Anticommutation bounds for Ising bonds with mixed axes in a field on an 8-site fragment of the square lattice

With Pauli matrices X, Y, Z on 8 sites, H is the sum of
3XᵢXⱼ on i–j = 1–5, 2–6, 5–6
ZᵢZⱼ on i–j = 1–2, 3–4, 4–5, 6–7, 7–8
−2Zᵢ on every site
Bound its lowest eigenvalue E₀.

Bounds, including those on the stars' eigenvalues, are rounded outwards (lower ones down, upper ones up). Percentages come from the printed bounds.

The 16 terms alone give E₀ ≥ −3×3 − 5×1 − 8×2 = −30. If strings P anticommute in pairs, (Σ cP)² = Σ c². Split H into such groups, and add up their minima:
  3X₁X₅ − 2Z₁ ≥ −√13
  3X₂X₆ − 2Z₂ ≥ −√13
  3X₅X₆ − 2Z₅ ≥ −√13
  the 10 terms left, one by one, ≥ −15
So E₀ ≥ −3×√13 − 5×1 − 5×2 ≥ −25.817.

Halving some terms between two groups does better:
  1.5X₁X₅ + Z₄Z₅ ≥ −√3.25
  1.5X₁X₅ − 2Z₁ ≥ −2.5
  1.5X₂X₆ + Z₆Z₇ ≥ −√3.25
  1.5X₂X₆ − 2Z₂ ≥ −2.5
  1.5X₅X₆ − 2Z₅ ≥ −2.5
  1.5X₅X₆ − 2Z₆ ≥ −2.5
  the 7 terms left, one by one, ≥ −11
So E₀ ≥ −2×√3.25 − 4×2.5 − 3×1 − 4×2 ≥ −24.606.

Or split H into stars, each with the field on a site and half of each of its bonds. Their lowest eigenvalues are at least −2.916 for {1,2}, −2.5 for {3,8}, −3 for {4,7} and −3.906 for {5,6}, so E₀ ≥ −24.644.

From above, take a stabilizer state with Z₃ = Z₄ = Z₇ = Z₈ = +1 and X₁X₅ = X₂X₆ = X₅X₆ = −1. Then Z₃Z₄ = Z₃·Z₄ = +1 (frustrated) and Z₇Z₈ = Z₇·Z₈ = +1 (frustrated). The other 7 terms average 0, as each anticommutes with one of these (Z₁Z₂ with X₁X₅, Z₄Z₅ with X₁X₅, Z₆Z₇ with X₂X₆, Z₁ with X₁X₅, Z₂ with X₂X₆, Z₅ with X₁X₅, Z₆ with X₂X₆). So E₀ ≤ −3×3 − 4×2 + 2×1 = −15.

Diagonalization certifies −16.23749 ≤ E₀ ≤ −16.23748. Relative to that upper bound, the groups are 52% off, the stars 52% and the stabilizer state 7.6%. A moment bound minimizes ⟨H⟩ requiring only ⟨O†O⟩ ≥ 0, for O in the span of 1 and:
  the 24 single Paulis (28 moments after symmetry): E₀ ≥ −18.586, 14% off
  the 16 terms, knowing only which anticommute (Lovász): E₀ ≥ −24.213, 49% off
  the terms, with their true products (57 moments): E₀ ≥ −16.548, 1.9% off
  + all strings on a site or bond (123 moments): E₀ ≥ −16.23749, <0.001% off
  + products of touching terms (150 moments): E₀ ≥ −16.23749, <0.001% off
  + products of any two terms (400 moments, 0.5 s): E₀ ≥ −16.23749, <0.001% off

Uncertified means of each type of term:
term | Lovász | last relaxation | a ground state
XX | −0.633 | −0.887 | −0.887
ZZ | −0.864 | 0.530 | 0.530
Z | 0.887 | 0.681 | 0.681